One electron on the bare nuclei of C₂H₂FNO₂ (SMILES C=C(F)[N+](=O)[O-])

The 8 nuclei of C₂H₂FNO₂ are fixed by this idealized Z-matrix, in bohr and degrees:
C1
C2 C1 2.55
F3 C2 2.55 C1 119
N4 C2 2.75 C1 119 F3 180
O5 N4 2.35 C2 116 C1 180
O6 N4 2.35 C2 119 C1 0
H7 C1 2.05 C2 123 F3 180
H8 C1 2.05 C2 119 F3 0
One nonrelativistic electron in ℝ³ has H = −½Δ − Σ Zᵢ/rᵢ in atomic units. We enclose the deepest levels of this ion, C₂H₂FNO₂⁴⁵⁺.

Bounds are rounded outwards (lower ones down, upper ones up). Percentages come from the printed numbers.

Near a nucleus Z, the other 7 attract by Φ + U₁ + U₂ + …, where the multipole Uₗ has the angular mean square (Mₗrˡ)²/(2l+1), so M₁ is the field. Its 1s level should be near e = −Z²/2 − Φ. Distances are shown rounded, but all sums use them unrounded.
F3: Φ = 6/4.39 + 6/2.55 + 7/4.64 + 8/5.13 + 8/6.73 + 1/6.30 + 1/4.80 ≈ 8.343, so e ≈ −48.843. The fields, 0.92 from C2, 0.33 from N4, 0.31 from C1, 0.30 from O5 and 3 more, combine to M₁ = 1.87; M₂ = 0.479 and M₃ = 0.151.
N4: Φ = 6/4.57 + 6/2.75 + 9/4.64 + 2×8/2.35 + 1/5.05 + 1/6.44 ≈ 12.599, so e ≈ −37.099. The fields, 1.4 from O5, 1.4 from O6, 0.79 from C2, 0.42 from F3 and 3 more, combine to M₁ = 0.133; M₂ = 0.892 and M₃ = 0.499.
O5: Φ = 6/6.63 + 6/4.33 + 9/5.13 + 7/2.35 + 8/4.17 + 1/7.37 + 1/8.29 ≈ 9.198, so e ≈ −41.198. The fields, 1.3 from N4, 0.46 from O6, 0.34 from F3, 0.32 from C2 and 3 more, combine to M₁ = 2.27; M₂ = 0.664 and M₃ = 0.241.
O6: Φ = 6/5.13 + 6/4.40 + 9/6.73 + 7/2.35 + 8/4.17 + 1/4.61 + 1/7.18 ≈ 9.126, so e ≈ −41.126. The fields, 1.3 from N4, 0.46 from O5, 0.31 from C2, 0.23 from C1 and 3 more, combine to M₁ = 2.26; M₂ = 0.669 and M₃ = 0.244.

Cutting space into disjoint balls and their exterior, with Neumann conditions, lowers every level. For a nucleus alone in a ball of radius d, the slopes of hydrogen's regular s and p solutions at Zd give floors, in units of Z²: F (d = 1.1) has its first two levels above −0.501×81 and −0.142×81; O (d = 0.7) has its first two levels above −0.503×64 and −0.181×64; N (d = 0.8) has its first two levels above −0.503×49 and −0.181×49; C (d = 0.7) has no level under −0.522×36; H (d = 0.6) has no level under −2.557. In C2's ball the others attract by at most Σ Z/(distance − 0.7) ≈ 6/1.85 + 9/1.85 + 7/2.05 + 8/3.63 + 8/3.70 + 1/3.35 + 1/3.27, which rounds up to 16.5. The exterior's potential is harmonic, so it is lowest on some ball's surface. For each ball, here are that attraction, the floors under its first two levels, and the floor under the potential on its surface.
ball | others | first | second | surface
C1 | 12.2 | −31.0 | – | −20.8
C2 | 16.5 | −35.3 | – | −25.1
F3 | 11.9 | −52.5 | −23.5 | −20.1
N4 | 17.8 | −42.5 | −26.7 | −26.6
O5 | 11.6 | −43.8 | −23.2 | −23.1
O6 | 11.5 | −43.7 | −23.1 | −23.0
H7 (the worst H) | 12.6 | −15.2 | – | −14.3
So at most 4 levels lie under ρ = −35.3, set by C2's first level, and the ground energy is at least −52.5, against −1058 for the united atom. The balls tried give no ρ a full hartree above the 1s levels of C, so those aren't enclosed.

With that count, Temple's lower bound lies about σ²/(−35.3 − e) under the energy of a trial function with variance σ². A plain 1s has σ² ≈ M₁²/Z² + 9M₂²/2Z⁴ + 45M₃²/Z⁶. The factor 1 + Σ Uₗ(1/(lZ²) + r/((l+1)Z)), over l ≤ L, cancels those multipoles and gains about 9M₁²/4Z⁴ + 15M₂²/2Z⁶ + 525M₃²/8Z⁸.
F3: σ² ≈ 1.87²/81 + 0.479²/1458 + 0.151²/11810 ≈ 0.043, and with every remainder bounded it is at most 0.044, costing 0.044/13.5 = 0.0033. Polarizing gains 0.0012 + 3.2×10⁻⁶ + 3.5×10⁻⁸, and leaves σ² ≤ 0.00023, 1.4×10⁻⁵, 1.1×10⁻⁵ for L = 1, 2, 3.
N4: σ² ≈ 0.133²/49 + 0.892²/534 + 0.499²/2614 ≈ 0.0019, and with every remainder bounded it is at most 0.0020, costing 0.0020/1.80 = 0.0011. Polarizing gains 1.7×10⁻⁵ + 5.1×10⁻⁵ + 2.8×10⁻⁶, and leaves σ² ≤ 0.0017, 0.00011, 5.7×10⁻⁶ for L = 1, 2, 3.
O5: σ² ≈ 2.27²/64 + 0.664²/910 + 0.241²/5825 ≈ 0.081, and with every remainder bounded it is at most 0.081, costing 0.081/5.90 = 0.014. Polarizing gains 0.0028 + 1.3×10⁻⁵ + 2.3×10⁻⁷, and leaves σ² ≤ 0.00078, 8.0×10⁻⁵, 6.4×10⁻⁵ for L = 1, 2, 3.
O6: σ² ≈ 2.26²/64 + 0.669²/910 + 0.244²/5825 ≈ 0.080, and with every remainder bounded it is at most 0.081, costing 0.081/5.83 = 0.014. Polarizing gains 0.0028 + 1.3×10⁻⁵ + 2.3×10⁻⁷, and leaves σ² ≤ 0.00079, 7.9×10⁻⁵, 6.3×10⁻⁵ for L = 1, 2, 3.

Lehmann's method treats the 4 functions together: if (H−λ)(H−ρ) is negative on the span of m of them, m levels lie between λ and ρ. Terms between sites are bounded by Cauchy–Schwarz. This and Ritz's upper bounds take 0.4 s of interval arithmetic. The table has each level's enclosure without polarization, its widths before rounding as L grows, and the best enclosure.
level | near | L=0 | widths at L=1, 2, 3 | best | width/Φ
1 | F3 | [−48.8467, −48.8434] | 2×10⁻⁵, 9×10⁻⁷, 7×10⁻⁷ | [−48.8446239, −48.8446231] | 1×10⁻⁵%
2 | O5 | [−41.212, −41.197] | 0.0001, 1×10⁻⁵, 9×10⁻⁶ | [−41.200537, −41.200527] | 0.0001%
3 | O6 | [−41.140, −41.125] | 0.0001, 1×10⁻⁵, 9×10⁻⁶ | [−41.128371, −41.128361] | 0.0001%
4 | N4 | [−37.0997, −37.0985] | 0.0009, 6×10⁻⁵, 3×10⁻⁶ | [−37.098628, −37.098624] | 3×10⁻⁵%

The O levels spread over at least 0.0721, from O5 up to O6. To more digits O5's e is in [−41.1976800, −41.1976799], so level 2 lies between 0.00284 and 0.00286 below it. The balls' −52.5 was 7.5% too low.